The band edge of a layered potential

(a) A particle on the line has H = −d²/dx² + V (ħ²/2m = 1). V is periodic, and each period has layers of widths w = (1/2, 1/4, 1/2) and heights h = (0, 2, 1). Enclose the bottom E₀ of the spectrum.
(b) As in (a), with h = (0, 2, 3).

Bounds are rounded outwards (lower ones down, upper ones up), the free gap is rounded down, and the rank-one test's sum is rounded up. Percentages come from the rounded numbers as printed.

(a) The bottom belongs to a periodic function, and H ≥ V + W′ − W² for any W. The mean of V is μ = (1/2 + 1/2)/(5/4) = 4/5, an upper bound. With W′ = μ − V, W passes the interfaces at 0, 2/5, 1/10, 0 plus a constant, so centring it gives E₀ ≥ 4/5 − (1/5)² = 19/25 = 0.76.

On one period −d²/dx² ≥ Δ(1 − |1⟩⟨1|), with Δ ≤ 4π²/(Σw)², the free gap, and |1⟩ the normalized constant. By Cauchy–Schwarz, H ≥ E if E < Δ and Σw/(h + Δ − E) ≤ Σw/Δ. Here 64π²/25 > 25 = Δ, and E = 97/125 passes the rank-one test: 125/6056 + 125/13112 + 125/6306 ≤ 0.0499964 ≤ 1/20. So E₀ ≥ 97/125 = 0.776.

For an upper bound let g be periodic with mean zero and g″ = V − μ, so that ∫Vg = −∫g′². At depth t in each layer, the first-order correction is
  g = 3/160 + 3t/20 − 2t²/5: ∫g′² = 19/2400, ∫g² = 81/256000
  g = −1/160 − t/4 + 3t²/5: ∫g′² = 7/1600, ∫g² = 263/1536000
  g = −1/32 + t/20 + t²/10: ∫g′² = 13/2400, ∫g² = 41/256000
In all ∫g′² = 17/960, ∫g² = 199/307200 and ∫(V − μ)g² = −1/64000. So 1 + g gives E₀ ≤ 4/5 + (−17/960 − 1/64000)/(5/4 + 199/307200) < 0.785829.

So 0.776000 ≤ E₀ ≤ 0.785829, a gap of 69% of the depth below V's mean (0.0142). Numerically (uncertified) E₀ ≈ 0.7858256. On the same scale the lower bounds 0.760000 and 0.776000 miss it by 182% and 69%, and the upper bounds 0.800000 and 0.785829 by 100% and 0.024%.

(b) The mean of V is μ = (1/2 + 3/2)/(5/4) = 8/5, an upper bound. With W′ = μ − V, W passes the interfaces at 0, 4/5, 7/10, 0 plus a constant, so centring it gives E₀ ≥ 8/5 − (2/5)² = 36/25 = 1.44.

Here 64π²/25 > 25 = Δ, and E = 61/40 passes the rank-one test: 20/939 + 10/1019 + 20/1059 ≤ 0.0499986 ≤ 1/20. So E₀ ≥ 61/40 = 1.525.

At depth t in each layer, the first-order correction is
  g = 1/160 + 9t/20 − 4t²/5: ∫g′² = 67/2400, ∫g² = 1147/768000
  g = 1/32 − 7t/20 + t²/5: ∫g′² = 109/4800, ∫g² = 69/512000
  g = −7/160 − t/4 + 7t²/10: ∫g′² = 61/2400, ∫g² = 1027/768000
In all ∫g′² = 73/960, ∫g² = 911/307200 and ∫(V − μ)g² = −89/192000. So 1 + g gives E₀ ≤ 8/5 + (−73/960 − 89/192000)/(5/4 + 911/307200) = 80048/52015 < 1.538941.

So 1.525000 ≤ E₀ ≤ 1.538941, a gap of 23% of the depth below V's mean (0.0611). Numerically (uncertified) E₀ ≈ 1.5389246. On the same scale the lower bounds 1.440000 and 1.525000 miss it by 162% and 23%, and the upper bounds 1.600000 and 1.538941 by 100% and 0.027%.